Ground-state bootstrap of two coupled Kerr oscillators with two-photon driving

Bosonic modes a and b have, with no cut-off on the number of quanta,
  H = a†²a² − a†a − 0.25(a†² + a²) + 0.5b†²b² + b†b − (b†² + b²) + 2(a†b + b†a).
Bound its lowest eigenvalue E₀ on both sides.

Bounds, including derived ones, are rounded outwards (lower ones down, upper ones up). Widths and growth factors come from the printed numbers, and keep two significant digits.

Means are taken in a ground state, averaged over (a, b) → (−a, −b) and complex conjugation, so they are real. The equations of motion are
  [a, H] = 2a†a² − 0.5a† − a + 2b
  [b, H] = b†b² + 2a − 2b† + b
Stationarity, ⟨[O, H]⟩ = 0, gives
  O = a²: 4⟨a†a³⟩ − ⟨a†a⟩ + 4⟨ab⟩ − 0.5 = 0
  O = a†b: −2⟨a†b†a²⟩ + ⟨b†²ab⟩ + 2⟨a†a⟩ − 1.5⟨ab⟩ + 2⟨b†a⟩ − 2⟨b†b⟩ = 0
  O = ab: 2⟨a†a²b⟩ + ⟨b†ab²⟩ + 2⟨a²⟩ − 2.5⟨b†a⟩ + 2⟨b²⟩ = 0
  O = b²: 2⟨b†b³⟩ + 4⟨ab⟩ + 3⟨b²⟩ − 4⟨b†b⟩ − 2 = 0
No operator lowers the ground energy, so ⟨O†[H, O]⟩ ≥ 0:
  O = a: −2⟨a†²a²⟩ + 0.5⟨a²⟩ + ⟨a†a⟩ − 2⟨b†a⟩ ≥ 0
  O = a†: 2⟨a†²a²⟩ − 0.5⟨a²⟩ + 3⟨a†a⟩ + 2⟨b†a⟩ − 1 ≥ 0
  O = b: −⟨b†²b²⟩ − 2⟨b†a⟩ + 2⟨b²⟩ − ⟨b†b⟩ ≥ 0
  O = b†: ⟨b†²b²⟩ + 2⟨b†a⟩ − 2⟨b²⟩ + 3⟨b†b⟩ + 1 ≥ 0
  O = a†a: ⟨a²⟩ − 2⟨b†a⟩ ≥ 0
  O = a†b: 2⟨a†²b†a²b⟩ − ⟨a†b†²ab²⟩ − 2⟨a†b†a²⟩ − 0.5⟨b†a²b⟩ + 2⟨a†ab²⟩ + 2⟨a†b†ab⟩ + 2⟨b†²ab⟩ − ⟨b†²b²⟩ − 2⟨b†a⟩ + 2⟨b²⟩ − 2⟨b†b⟩ ≥ 0

By themselves, squares O†O with O above degree 2 add nothing, since their leading terms can't cancel. They count in the rows that impose both ⟨O†O⟩ ≥ 0 and ⟨O†[H, O]⟩ ≥ 0. The table has the least and greatest ⟨H⟩ that the constraints allow, for all O up to a degree, from exactly checked semidefinite duals. The width between them is relative to 0.587, the best upper bound's gain over the best coherent state, whose energy is about −7.356.

constraints | free moments | lower | upper | width | seconds
squares only | 25 | −8.058 | none | — | 0.04
both, degree 2 | 35 | −8.050 | −2.359 | 9.7 | 0.1
both, degree 3 | 76 | −7.9502 | −7.678 | 0.46 | 0.6
both, degree 4 | 138 | −7.943119 | −7.9418 | 0.0022 | 5
both, degree 5 | 225 | −7.943103116 | −7.94269 | 7.0×10⁻⁴ | 50

A trial state with 30 oscillator states a mode gives E₀ ≤ −7.943103115. With constraints left out at degree 4, each bound's distance from the opposite end of the best interval, [−7.943103116, −7.943103115], grows by the factor in brackets:

restriction | lower | upper
O above degree 2 only annihilates | −7.977 (×2100) | −6.402 (×1200)
O above degree 2 has at most one creation operator | −7.9449 (×110) | −7.883 (×46)
no O above degree 2 mixes modes | −7.9502 (×450) | −7.375 (×440)
⟨O†[H, O]⟩ ≥ 0 only to degree 3, stationarity kept | −7.943122 (×1.2) | −7.9408 (×1.8)
⟨O†O⟩ only to degree 3 | −7.94372 (×39) | −7.9361 (×5.4)

With ⟨H⟩ at most the trial state's energy, the constraints bound other means, beside uncertified values.

mean of | certified at degree 4 | an optimum with squares only
a†a | [2.15981, 2.15993] | 2.17
b†b | [2.78409, 2.78426] | 2.78
a†²a² | [3.60339, 3.60372] | 3.56
a†² + a² | [3.41064, 3.41089] | 3.38
a†b + b†a | [−4.80883, −4.80857] | −4.83
a†b† + ab | [−4.58178, −4.58149] | −4.54
a†b†ab | [5.76479, 5.76528] | 5.73

The best coherent state, rounded to a = −1.4 and b = 1.6, gives E₀ ≤ −7.341. The ratio ⟨a†²a²⟩/⟨a†a⟩² is in [0.7723, 0.7726], so the number distribution is narrower than Poisson's. The covariance of a†a and b†b is negative, in [−0.2491, −0.2478].